The equation of state of the depleted Kondo model on the chain

Spin-½ electrons move on an infinite one-dimensional lattice with sites A and B in each cell. Each site i of kind A also has a localized spin ½, labelled i′. Each cell's bonds, with the far end's cell offset in brackets, are A–B, B–A(1). Each site has two bonds.

  H = −Σ_bonds t T_ij + Σ_sites J_K S_i·S_i′,

with T_ij = Σ_σ (c†_iσ c_jσ + h.c.), n_i = n_i↑ + n_i↓ and S_i the spin at i. Here t = 1; J_K = 4 on A; J_K = 0 on B. Let e(n) be the ground-state energy per site at n electrons per site. What do bounds on it prove about the chemical potential, the charge gap at n = 3/2 and phase separation?

Bounds are rounded outwards (lower ones down, upper ones up), and the lines' intercepts down. Percentages come from the printed numbers.

Lower bounds come from Anderson's argument. In a symmetry-averaged state equivalent terms have equal means, so one cell of H − μ Σ n_i has the same mean as any cluster operator h with the same total coefficient for each type of term. That mean is at least the lowest level of h over all particle numbers. The coefficients are optimized on the sites A0 B0 A1, and then on A0 B0 A1 B1 A2, there with T_ij and S_i·S_j allowed on further pairs, in 0.5 s a point. Sites are named by position, so B1 is site B of cell 1. Upper bounds are from matrix-product states of bond dimension up to 56. The gap between the two is given relative to the energy that the upper bound gains over uncorrelated sites, filled at random so as to minimize just the on-site terms.

At n = 3/2, with sites numbered from 1 as listed, the coefficients on three sites, at μ = 3.29, round to
  h = −2(T_12 + T_23)/2 + 4(S_1·S_1′ + S_3·S_3′)/2 − 3.29(n_1 + n_3)/2 − 3.29 n_2.
With 0, 1, 2, … electrons the lowest levels are about 0.00, −4.52, −8.52, −11.31, −13.459, −13.458, −13.16. The proved minimum gives e ≥ [−13.4592 + 3.29 × 3]/2 = −1.7946.

The table's other lower bounds, including all those on 5 sites, come from separate certificates that are not shown. Unless stated otherwise, what follows uses the better lower bound in each row. Each certificate holds at every density, as a line of slope μ below e(n).
n | lower bound, 3 sites | lower bound, 5 sites | upper bound | uncorrelated sites | gap | the better bound's line
1/4 | −0.9572 | −0.9389 | −0.9314 | −0.7500 | 4.1% | −0.0477 − 3.565n
1/2 | −1.7946 | −1.7795 | −1.7788 | −1.5000 | 0.25% | −0.8145 − 1.93n
3/4 | −2.0703 | −1.8749 | −1.8537 | −1.5000 | 6.0% | −1.6942 − 0.241n
1 | −2.1747 | −1.8941 | −1.8735 | −1.5000 | 5.5% | −1.8941
7/6 | −2.1062 | −1.8880 | −1.8668 | −1.5000 | 5.8% | −1.9989 + 0.095n
5/4 | −2.0703 | −1.8749 | −1.8537 | −1.5000 | 6.0% | −2.1762 + 0.241n
3/2 | −1.7946 | −1.7795 | −1.7788 | −1.5000 | 0.25% | −4.6745 + 1.93n
5/3 | −1.2460 | −1.2328 | −1.2224 | −1.0000 | 4.7% | −7.0445 + 3.487n
7/4 | −0.9572 | −0.9389 | −0.9314 | −0.7500 | 4.1% | −7.1777 + 3.565n
Exactly, e(0) = 0 and e(2) = 0.

Since e is convex, its slopes on either side of n lie between those of any chords to a lower and a higher density. The best chords give:
  n = 1/4: μ ≥ (−0.9389 − 0)/0.25 ≥ −3.76 and μ ≤ (−1.7788 + 0.9389)/0.25 ≤ −3.35
  n = 1/2: μ ≥ (−1.7795 + 0.9314)/0.25 ≥ −3.40 and μ ≤ (−1.8537 + 1.7795)/0.25 ≤ −0.29
  n = 3/4: μ ≥ (−1.8749 + 1.7788)/0.25 ≥ −0.39 and μ ≤ (−1.8735 + 1.8749)/0.25 ≤ 0.01
  n = 1: μ ≥ (−1.8941 + 1.8537)/0.25 ≥ −0.17 and μ ≤ (−1.8537 + 1.8941)/0.25 ≤ 0.17
  n = 7/6: μ ≥ (−1.8880 + 1.8537)/(5/12) ≥ −0.09 and μ ≤ (−1.7788 + 1.8880)/(1/3) ≤ 0.33
  n = 5/4: μ ≥ (−1.8749 + 1.8735)/0.25 ≥ −0.01 and μ ≤ (−1.7788 + 1.8749)/0.25 ≤ 0.39
  n = 3/2: μ ≥ (−1.7795 + 1.8537)/0.25 ≥ 0.29 and μ ≤ (−1.2224 + 1.7795)/(1/6) ≤ 3.35
  n = 5/3: μ ≥ (−1.2328 + 1.7788)/(1/6) ≥ 3.27 and μ ≤ (−0.9314 + 1.2328)/(1/12) ≤ 3.62
  n = 7/4: μ ≥ (−0.9389 + 1.2224)/(1/12) ≥ 3.40 and μ ≤ (0 + 0.9389)/0.25 ≤ 3.76
The charge gap at n = 3/2, the jump of the slope, is at most 3.35 − 0.29 = 3.06. Chords cannot show that it is positive.

If two densities coexist, e is linear between them. That rules out these pairs, and any that enclose them:
  0 and 1/2: mixed with weights 1/2 and 1/2, they have energy at least −0.8898, but e(1/4) ≤ −0.9314;
  1/4 and 3/4: mixed with weights 1/2 and 1/2, they have energy at least −1.4069, but e(1/2) ≤ −1.7788;
  1/2 and 1: mixed with weights 1/2 and 1/2, they have energy at least −1.8368, but e(3/4) ≤ −1.8537;
  1 and 3/2: mixed with weights 1/2 and 1/2, they have energy at least −1.8368, but e(5/4) ≤ −1.8537;
  5/4 and 5/3: mixed with weights 2/5 and 3/5, they have energy at least −1.4897, but e(3/2) ≤ −1.7788;
  3/2 and 7/4: mixed with weights 1/3 and 2/3, they have energy at least −1.2191, but e(5/3) ≤ −1.2224;
  5/3 and 2: mixed with weights 3/4 and 1/4, they have energy at least −0.9246, but e(7/4) ≤ −0.9314.

At a given μ the density minimizes e − μn. A line a + sn and a trial value Φ of e − μn then require a + (s − μ)n ≤ Φ.
  At μ = −2 the state with n = 1/2 reaches −0.7788, so n ≥ (−0.7788 + 0.0477)/(−3.565 + 2) ≥ 0.46 and n ≤ (−0.7788 + 0.8145)/(−1.93 + 2) ≤ 0.51.
  At μ = −0.5 the state with n = 1/2 reaches −1.5288, so n ≥ (−1.5288 + 0.8145)/(−1.93 + 0.5) ≥ 0.49 and n ≤ (−1.5288 + 1.6942)/(−0.241 + 0.5) ≤ 0.64.
  At μ = 0.5 the state with n = 3/2 reaches −2.5288, so n ≥ (−2.5288 + 2.1762)/(0.241 − 0.5) ≥ 1.36 and n ≤ (−2.5288 + 4.6745)/(1.93 − 0.5) ≤ 1.51.
  At μ = 2 the state with n = 3/2 reaches −4.7788, so n ≥ (−4.7788 + 4.6745)/(1.93 − 2) ≥ 1.49 and n ≤ (−4.7788 + 7.0445)/(3.487 − 2) ≤ 1.53.